A Delsarte–Yudin test of the axes through an eigenspace embedding of the Grassmann graph of 2-dimensional subspaces of GF(2)⁵ as a ground state of 1/r² on ℝP¹²³

N = 155 undirected axes in ℝ¹²⁴ act as classical particles. Two at an angle θ have the distance r = sin θ. The energy E sums 1/r² over all 11935 pairs, and E₀ is its minimum. The candidate is the axes through the vertices of the Grassmann graph of 2-dimensional subspaces of GF(2)⁵, which is distance-regular with intersection array {42, 24; 1, 9}, projected on the eigenspace −3 of its adjacency matrix and normalized.

Bounds are rounded outwards (lower ones down, upper ones up). Unlike other decimals, differences from a bound (also as percentages) use its printed value.

A vertex has 42, 112 others at graph distances 1, 2. The eigenvalue equation for the inner products t_i at distance i reads 42t₁ = −3, 1 + 17t₁ + 24t₂ = −3t₁, so they are −1/14, 1/56. Their squares sum to 5/4 over all vertices, which confirms the dimension 155/(5/4) = 124. For axes these inner products are squared.

With t = cos²θ, a pair has f(t) = 1/(1 − t). The zonal polynomials of ℝP¹²³ are P₁ = (124t − 1)/123, P₂ = (5376t² − 252t + 1)/5125, P₃ = (146432t³ − 16640t² + 384t − 1)/130175, … Decimals are calculated from unrounded values, and then rounded.
t | partners n | f | P₁ | P₂ | P₃
1/3136 | 112 | 3136/3135 | −251/32144 | 101/562520 | −6.7543×10⁻⁶
1/196 | 42 | 196/195 | −6/2009 | −2/70315 | 4.1903×10⁻⁶
So E/N = ½ Σ n f = 3143252/40755. The candidate's structure factors S_k = 1 + Σ n P_k are S₁ = 0, S₂ = 2047/2009, S₃ = 0.99942, so it's a 1-design. Any configuration's S_k are sums of squares, and for h = Σ c_k P_k,
2E/N = 155c₀ − h(1) + Σ n (f − h) + Σ_(k≥1) c_k S_k.
A bound needs h ≤ f and c₁, c₂, … ≥ 0.

Interpolating f at its own 1/3136, 1/3136, 1/196, 1/196 gives Newton coefficients 3136/3135, 1.00063806, 1.00576954, 1.01092733, and h = 1.0082641 + 1.04114277 P₁ + 1.06279414 P₂ + 0.898693354 P₃. It proves E₀/N ≥ 76.1350, and misses the candidate by (c₂S₂ + c₃S₃)/2 ≈ 0.991.

With S₁ = 0 the 154 partners have the mean t = 1/616, so Jensen's inequality suggests a tangent nearby. At t = 1/500, f = 500/499 and f′ = 250000/249001, so the tangent is h = 1.00809286 + 0.995915161 P₁. The slack f − h = (250000/249001)(t − 1/500)²/(1 − t) is nonnegative on [0, 1). Hence E₀/N ≥ (155c₀ − h(1))/2 ≈ (155 × 1.00809286 − 1000/499)/2, and
77.125192 ≤ E₀/N ≤ 77.125556.

These bounds differ by 0.000364, which is 0.071% of the 0.511 saved over random positions. Of the slack, 43.8% comes from t = 1/3136 and 56.2% from t = 1/196.